Where Temple's bound loses for ¹Σ⁺, ³Σ⁺ and ³Π in LiHeH⁴⁺ (line with spacings R and 2R, R = 1.25 bohr)

Two electrons move in the continuum around fixed nuclei: H, Li and He lie on a line in that order, with spacings R and 2R, where R = 1.25. In atomic units Ĥ = h₁ + h₂ + 1/r₁₂, with h = −∇²/2 − 1/r_H − 3/r_Li − 2/r_He. Energies omit the nuclear repulsion, 3/1.25 + 6/2.5 + 2/3.75 ≈ 5.333. The point group is C∞v, of whose rotations about the z axis only multiples of 45° are used to sort the states. In each of the sectors ¹Σ⁺ (totally symmetric), ³Σ⁺ and ³Π (transforming like x), the levels are E₀ ≤ E₁ ≤ …, with each multiplet counted once. How is a trial function's residual spread over kinetic energy, and what does weighting it gain?

Bounds are rounded outwards (lower ones and ρ down, upper ones up), and gaps and percentages come from the printed numbers. Gaps, w and w·m are rounded up, and shares of ‖r‖² down.

Certified lower bounds on the levels of h include −6.107 (1σ), −3.517 (2σ), −2.859 (3σ), −2.451 (1π), −2.352 (4σ), −1.764 (2π) and −1.358 (3π). Their sums bound the levels of Ĥ, as the repulsion is positive. Bazley's projection, 1/r₁₂ ≥ (Q r₁₂ Q)⁻¹ with Q spanned by the pairs of 27 orbitals, restores part of it:

sector | some low configurations without repulsion | Bazley's E₀ ≥ | Bazley's E₁ ≥
¹Σ⁺ | (1σ)² −12.214, 1σ 2σ −9.624, 1σ 3σ −8.966 | −10.635 | −9.192
³Σ⁺ | 1σ 2σ −9.624, 1σ 3σ −8.966, 1σ 4σ −8.459 | −9.199 | −8.245
³Π | 1σ 1π −8.558, 1σ 2π −7.871, 1σ 3π −7.465 | −7.879 | −7.441

For a normalized ψ of K symmetrized correlated Gaussians, λ = ⟨Ĥ⟩ is an upper bound and r = (Ĥ − λ)ψ is the residual. If λ < ρ ≤ E₁, then (Ĥ − E₀)(Ĥ − ρ) ≥ 0, which gives Temple's E₀ ≥ λ − ‖r‖²/(ρ − λ). Even with half its kinetic energy, h is certified to stay above −12. So with T the electrons' kinetic energy and any s > 0, Ĥ + c ≥ (T + s)/2 for c = 24 + s/2. Dividing the product by Ĥ + c discounts the residual's short wavelengths, and gives the weighted bound E₀ ≥ λ − μ(ρ + c)/(ρ − λ) for a certified μ ≥ 2⟨r|(T + s)⁻¹|r⟩. Both norms are rounded up far enough to cover the rounding of λ.

Both norms come from m(t) = ⟨r|exp(−tT)|r⟩, in which kinetic energies above about 1/t are damped: ‖r‖² = m(0), and μ must be at least 2∫exp(−st)m(t)dt over t > 0. That integrand is convex, so trapezoids overestimate it, and any μ ≥ Σ w·m will do. The weight w is exp(−st) times the lengths of the intervals beside t, with 2/s for the unbounded one. Each sector's first table has m for several bases, and that sum for the largest, all rounded up. Its second compares some smaller bases' gaps with their error, estimated by the height δ of their λ above the best one.

¹Σ⁺ has ρ = −9.192, s = 5 and c = 26.5:

t | m, K = 16 | m, K = 64 | m, K = 256 | w | w·m
0 | 7.81 | 1.34 | 0.305 | 2.00×10⁻⁷ | 6.10×10⁻⁸
2×10⁻⁷ | not computed | not computed | 0.0392 | 1.00×10⁻⁶ | 3.92×10⁻⁸
1×10⁻⁶ | not computed | not computed | 0.00610 | 4.80×10⁻⁶ | 2.93×10⁻⁸
5×10⁻⁶ | not computed | 0.166 | 0.00149 | 1.90×10⁻⁵ | 2.84×10⁻⁸
2×10⁻⁵ | not computed | 0.0684 | 0.000531 | 9.50×10⁻⁵ | 5.05×10⁻⁸
0.0001 | 1.50 | 0.0255 | 0.000197 | 0.000480 | 9.46×10⁻⁸
0.0005 | 0.422 | 0.00808 | 6.63×10⁻⁵ | 0.00190 | 1.26×10⁻⁷
0.002 | 0.154 | 0.00249 | 2.51×10⁻⁵ | 0.00941 | 2.37×10⁻⁷
0.01 | 0.0418 | 0.000575 | 6.49×10⁻⁶ | 0.0457 | 2.97×10⁻⁷
0.05 | 0.00756 | 0.000103 | 8.44×10⁻⁷ | 0.148 | 1.25×10⁻⁷
0.2 | 0.00124 | 1.51×10⁻⁵ | 7.02×10⁻⁸ | 0.203 | 1.43×10⁻⁸

The sum is at most 1.11×10⁻⁶. With μ = 1.11×10⁻⁶ and λ = −10.4925012 the gap is 1.11×10⁻⁶·17.308/1.3005012 ≤ 0.0000148, against Temple's 0.305/1.3005012 ≤ 0.235. So E₀ ∈ [−10.4925160, −10.4925012].

K | λ | δ | ‖r‖² | μ | Temple gap/δ | weighted gap/δ
1 | −9.707 | 0.786 | 40.6 | 1.36 | 100 | 58
2 | −10.289 | 0.204 | 36.0 | 0.403 | 161 | 31
4 | −10.431 | 0.0615 | 23.0 | 0.119 | 302 | 27
8 | −10.477 | 0.0155 | 13.0 | 0.0294 | 653 | 26
16 | −10.4890 | 0.00350 | 7.81 | 0.00706 | 1720 | 27

³Σ⁺ has ρ = −8.245, s = 5 and c = 26.5:

t | m, K = 16 | m, K = 64 | m, K = 256 | w | w·m
0 | 6.79 | 1.35 | 0.258 | 1.00×10⁻⁶ | 2.58×10⁻⁷
1×10⁻⁶ | not computed | not computed | 0.00901 | 5.00×10⁻⁶ | 4.51×10⁻⁸
5×10⁻⁶ | not computed | not computed | 0.00216 | 1.90×10⁻⁵ | 4.11×10⁻⁸
2×10⁻⁵ | not computed | 0.138 | 0.000770 | 9.50×10⁻⁵ | 7.32×10⁻⁸
0.0001 | 1.88 | 0.0459 | 0.000267 | 0.000480 | 1.29×10⁻⁷
0.0005 | 0.564 | 0.0131 | 9.32×10⁻⁵ | 0.00190 | 1.78×10⁻⁷
0.002 | 0.198 | 0.00420 | 3.88×10⁻⁵ | 0.00941 | 3.66×10⁻⁷
0.01 | 0.0519 | 0.00105 | 1.15×10⁻⁵ | 0.0457 | 5.26×10⁻⁷
0.05 | 0.0125 | 0.000210 | 1.96×10⁻⁶ | 0.148 | 2.91×10⁻⁷
0.2 | 0.00231 | 3.11×10⁻⁵ | 2.60×10⁻⁷ | 0.203 | 5.28×10⁻⁸

The sum is at most 1.97×10⁻⁶. With μ = 1.97×10⁻⁶ and λ = −9.1945746 the gap is 1.97×10⁻⁶·18.255/0.9495746 ≤ 0.0000379, against Temple's 0.258/0.9495746 ≤ 0.272. So E₀ ∈ [−9.1946125, −9.1945746].

K | λ | δ | ‖r‖² | μ | Temple gap/δ | weighted gap/δ
2 | −8.756 | 0.439 | 27.7 | 0.597 | 123 | 49
4 | −9.076 | 0.119 | 21.0 | 0.195 | 212 | 36
8 | −9.166 | 0.0286 | 13.4 | 0.0497 | 509 | 34
16 | −9.1891 | 0.00547 | 6.79 | 0.00922 | 1315 | 33

³Π has ρ = −7.441, s = 5 and c = 26.5 (its Gaussians also reach ³Φ, which Bazley's bound puts above −7.257):

t | m, K = 16 | m, K = 64 | m, K = 256 | w | w·m
0 | 5.66 | 1.31 | 0.423 | 5.00×10⁻⁶ | 2.12×10⁻⁶
5×10⁻⁶ | not computed | not computed | 0.0158 | 2.00×10⁻⁵ | 3.16×10⁻⁷
2×10⁻⁵ | not computed | 0.144 | 0.00630 | 9.50×10⁻⁵ | 5.99×10⁻⁷
0.0001 | 1.44 | 0.0530 | 0.00229 | 0.000480 | 1.10×10⁻⁶
0.0005 | 0.397 | 0.0142 | 0.000866 | 0.00190 | 1.65×10⁻⁶
0.002 | 0.155 | 0.00494 | 0.000375 | 0.00941 | 3.53×10⁻⁶
0.01 | 0.0512 | 0.00165 | 0.000124 | 0.0457 | 5.67×10⁻⁶
0.05 | 0.0157 | 0.000374 | 2.72×10⁻⁵ | 0.148 | 4.03×10⁻⁶
0.2 | 0.00313 | 6.52×10⁻⁵ | 4.25×10⁻⁶ | 0.203 | 8.63×10⁻⁷

The sum is at most 1.99×10⁻⁵. With μ = 1.99×10⁻⁵ and λ = −7.862314 the gap is 1.99×10⁻⁵·19.059/0.421314 ≤ 0.000901, against Temple's 0.423/0.421314 ≤ 1.01. So E₀ ∈ [−7.863215, −7.862314].

K | λ | δ | ‖r‖² | μ | Temple gap/δ | weighted gap/δ
2 | −7.657 | 0.205 | 22.5 | 0.315 | 508 | 136
4 | −7.792 | 0.0703 | 16.2 | 0.0952 | 657 | 74
8 | −7.837 | 0.0253 | 10.4 | 0.0365 | 1038 | 69

At most 2.72 m(t) of ‖r‖² can lie at kinetic energies T < 1/t, so the rest lies higher. That share is shown for the largest basis, using a lower bound on its ‖r‖². The table also gives the factors by which the error and the two norms fall as K grows, and the enclosure's width relative to the ionization energy (the ion's ground energy, from a separate trial function, less this level's upper bound: −6.105 + 10.492 = 4.387 for ¹Σ⁺, −6.105 + 9.194 = 3.089 for ³Σ⁺, −6.105 + 7.862 = 1.757 for ³Π).

sector | share of ‖r‖² | K | δ falls by | μ by | ‖r‖² by | width | seconds for the largest basis
¹Σ⁺ | 1 − 2.72·0.00610/0.303 ≥ 94% at T > 1000000 | 4 → 16 | 18 | 17 | 2.9 | 0.00034% | 50
³Σ⁺ | 1 − 2.72·0.00901/0.257 ≥ 90% at T > 1000000 | 4 → 16 | 22 | 21 | 3.1 | 0.0012% | 44
³Π | 1 − 2.72·0.0158/0.421 ≥ 89% at T > 200000 | 2 → 8 | 8.1 | 8.6 | 2.2 | 0.051% | 71